Width of the first band of the optical superlattice 3 cos 2x − 6 cos 6x + 5 cos 10x

An atom on the infinite line has H = −d²/dx² + V with V = 3 cos 2x − 6 cos 6x + 5 cos 10x, of period π, in recoil units. Bound the width of band 1, counting the lowest as 1.

Bounds are rounded outwards (lower ones down, upper ones up). Percentages, and bounds on the width for this V, come from the printed numbers.

V is even, so by Floquet theory gap n lies between the levels aₙ and bₙ that grow out of cos nx and sin nx. Band 1 runs from a₀ to min(a₁, b₁), and bounding all three as below shows that these are a₀ and b₁. Subdividing the period proves V ≥ v = −11.4, against −14 from the amplitudes alone.

a₀ is the lowest level among 1, cos 2x, cos 4x, …, where
V × 1 = 3 cos 2x − 6 cos 6x + 5 cos 10x
V cos 2x = 1.5 − 1.5 cos 4x − 0.5 cos 8x + 2.5 cos 12x
V cos 4x = −1.5 cos 2x + 4 cos 6x − 3 cos 10x + 2.5 cos 14x
V cos 6x = −3 + 4 cos 4x + 1.5 cos 8x − 3 cos 12x + 2.5 cos 16x
V cos 8x = −0.5 cos 2x + 1.5 cos 6x + 1.5 cos 10x − 3 cos 14x + 2.5 cos 18x
Twice the mean of f(H − E)g, for f and g up to cos 8x, is the matrix

  [−2E, 3, 0, −6, 0]
  [3, 4 − E, −1.5, 0, −0.5]
  [0, −1.5, 16 − E, 4, 0]
  [−6, 0, 4, 36 − E, 1.5]
  [0, −0.5, 0, 1.5, 64 − E]

At E = −1.38 its pivots in Gaussian elimination (exact in sign) are 2.76, 2.12, 16.3, −0.284 and 102. As one is negative, min–max gives a₀ < −1.38. On the omitted waves H − E ≥ q² + v − E, where q ≥ 10 is the wave number. So the Schur complement is at least the matrix minus Σ uuᵀ/(q² + v − E), with u each wave's column of couplings. For the lower bound take E = −1.53:

omitted | u | denominator
cos 10x | (5, 0, −3, 0, 1.5) | 100 − 11.4 + 1.53 = 90.13
cos 12x | (0, 2.5, 0, −3, 0) | 144 − 11.4 + 1.53 = 134.13
cos 14x | (0, 0, 2.5, 0, −3) | 196 − 11.4 + 1.53 = 186.13
cos 16x | (0, 0, 0, 2.5, 0) | 256 − 11.4 + 1.53 = 246.13
cos 18x | (0, 0, 0, 0, 2.5) | 324 − 11.4 + 1.53 = 314.13

The entries that change are
(1, 1): 3.06 − 25/90.13 ≈ 2.782623
(1, 3): 0 + 15/90.13 ≈ 0.166426
(1, 5): 0 − 7.5/90.13 ≈ −0.083213
(2, 2): 5.53 − 6.25/134.13 ≈ 5.483403
(2, 4): 0 + 7.5/134.13 ≈ 0.055916
(3, 3): 17.53 − 9/90.13 − 6.25/186.13 ≈ 17.396566
(3, 5): 0 + 4.5/90.13 + 7.5/186.13 ≈ 0.090222
(4, 4): 37.53 − 9/134.13 − 6.25/246.13 ≈ 37.437508
(5, 5): 65.53 − 2.25/90.13 − 9/186.13 − 6.25/314.13 ≈ 65.436787

The pivots become 2.78, 2.25, 16.1, 0.290 and 41.5. As none is negative, a₀ ≥ −1.53.

b₁ is the lowest level among sin x, sin 3x, sin 5x, …, where
V sin x = −1.5 sin x + 1.5 sin 3x + 3 sin 5x − 3 sin 7x − 2.5 sin 9x + 2.5 sin 11x
V sin 3x = 1.5 sin x + 3 sin 3x + 1.5 sin 5x − 2.5 sin 7x − 3 sin 9x + 2.5 sin 13x
V sin 5x = 3 sin x + 1.5 sin 3x − 2.5 sin 5x + 1.5 sin 7x − 3 sin 11x + 2.5 sin 15x
V sin 7x = −3 sin x − 2.5 sin 3x + 1.5 sin 5x + 1.5 sin 9x − 3 sin 13x + 2.5 sin 17x
V sin 9x = −2.5 sin x − 3 sin 3x + 1.5 sin 7x + 1.5 sin 11x − 3 sin 15x + 2.5 sin 19x
Up to sin 9x the matrix is

  [−0.5 − E, 1.5, 3, −3, −2.5]
  [1.5, 12 − E, 1.5, −2.5, −3]
  [3, 1.5, 22.5 − E, 1.5, 0]
  [−3, −2.5, 1.5, 49 − E, 1.5]
  [−2.5, −3, 0, 1.5, 81 − E]

At E = −1.23 its pivots are 0.730, 10.1, 9.26, 10.6 and −16.7. As one is negative, b₁ < −1.23. For the lower bound take E = −1.32:

omitted | u | denominator
sin 11x | (2.5, 0, −3, 0, 1.5) | 121 − 11.4 + 1.32 = 110.92
sin 13x | (0, 2.5, 0, −3, 0) | 169 − 11.4 + 1.32 = 158.92
sin 15x | (0, 0, 2.5, 0, −3) | 225 − 11.4 + 1.32 = 214.92
sin 17x | (0, 0, 0, 2.5, 0) | 289 − 11.4 + 1.32 = 278.92
sin 19x | (0, 0, 0, 0, 2.5) | 361 − 11.4 + 1.32 = 350.92

The entries that change are
(1, 1): 0.82 − 6.25/110.92 ≈ 0.763653
(1, 3): 3 + 7.5/110.92 ≈ 3.067616
(1, 5): −2.5 − 3.75/110.92 ≈ −2.533808
(2, 2): 13.32 − 6.25/158.92 ≈ 13.280672
(2, 4): −2.5 + 7.5/158.92 ≈ −2.452806
(3, 3): 23.82 − 9/110.92 − 6.25/214.92 ≈ 23.709780
(3, 5): 0 + 4.5/110.92 + 7.5/214.92 ≈ 0.075466
(4, 4): 50.32 − 9/158.92 − 6.25/278.92 ≈ 50.240960
(5, 5): 82.32 − 2.25/110.92 − 9/214.92 − 6.25/350.92 ≈ 82.240029

The pivots become 0.764, 10.3, 9.41, 13.2 and 5.45. As none is negative, b₁ ≥ −1.32.

So 0.06 ≤ b₁ − a₀ ≤ 0.3. With other numbers of waves in each sector:

waves | a₀ | b₁ | uncertainty/width | time
1 | [−8.1, 0.1] | [−3.5, −0.4] | 5534% | 3 ms
2 | [−1.68, −0.91] | [−1.54, −0.67] | 803% | 3 ms
3 | [−1.73, −0.93] | [−1.38, −1.01] | 573% | 3 ms
4 | [−1.53, −1.38] | [−1.33, −1.18] | 147% | 3 ms
5 | [−1.53, −1.38] | [−1.316, −1.239] | 111% | 3 ms
6 | [−1.515, −1.500] | [−1.3092, −1.3072] | 8.3% | 2 ms
7 | [−1.51330, −1.51258] | [−1.30910, −1.30819] | 0.80% | 3 ms
8 | [−1.51330, −1.51267] | [−1.30907, −1.30887] | 0.41% | 3 ms
9 | [−1.513266, −1.513239] | [−1.309057, −1.309037] | 0.023% | 3 ms
10 | [−1.513266, −1.513244] | [−1.3090564, −1.3090465] | 0.016% | 3 ms
11 | [−1.5132649, −1.5132632] | [−1.30905613, −1.30905594] | 0.00093% | 3 ms

The width therefore lies in [0.20420707, 0.20420896], about 20% of the free value 1 − 0.

A band's Wannier function is centred on x = 0 if its two edges have the same parity, and on π/2 otherwise (Kohn, Zak). Certified with up to 24 waves, and rounded outwards:

band | bottom | top | centre
1 | a₀ ≥ −1.52 | b₁ ≤ −1.30 | π/2
2 | a₁ ≥ 1.06 | b₂ ≤ 2.00 | π/2
3 | a₂ ≥ 4.65 | a₃ ≤ 6.43 | 0

Changing one amplitude:

amplitude of cos 10x | width of band 1
−5 | [0.194, 0.195]
0 | [0.201, 0.202]
2.5 | [0.203, 0.204]
5 | [0.204, 0.205]
10 | [0.200, 0.201]
15 | [0.192, 0.193]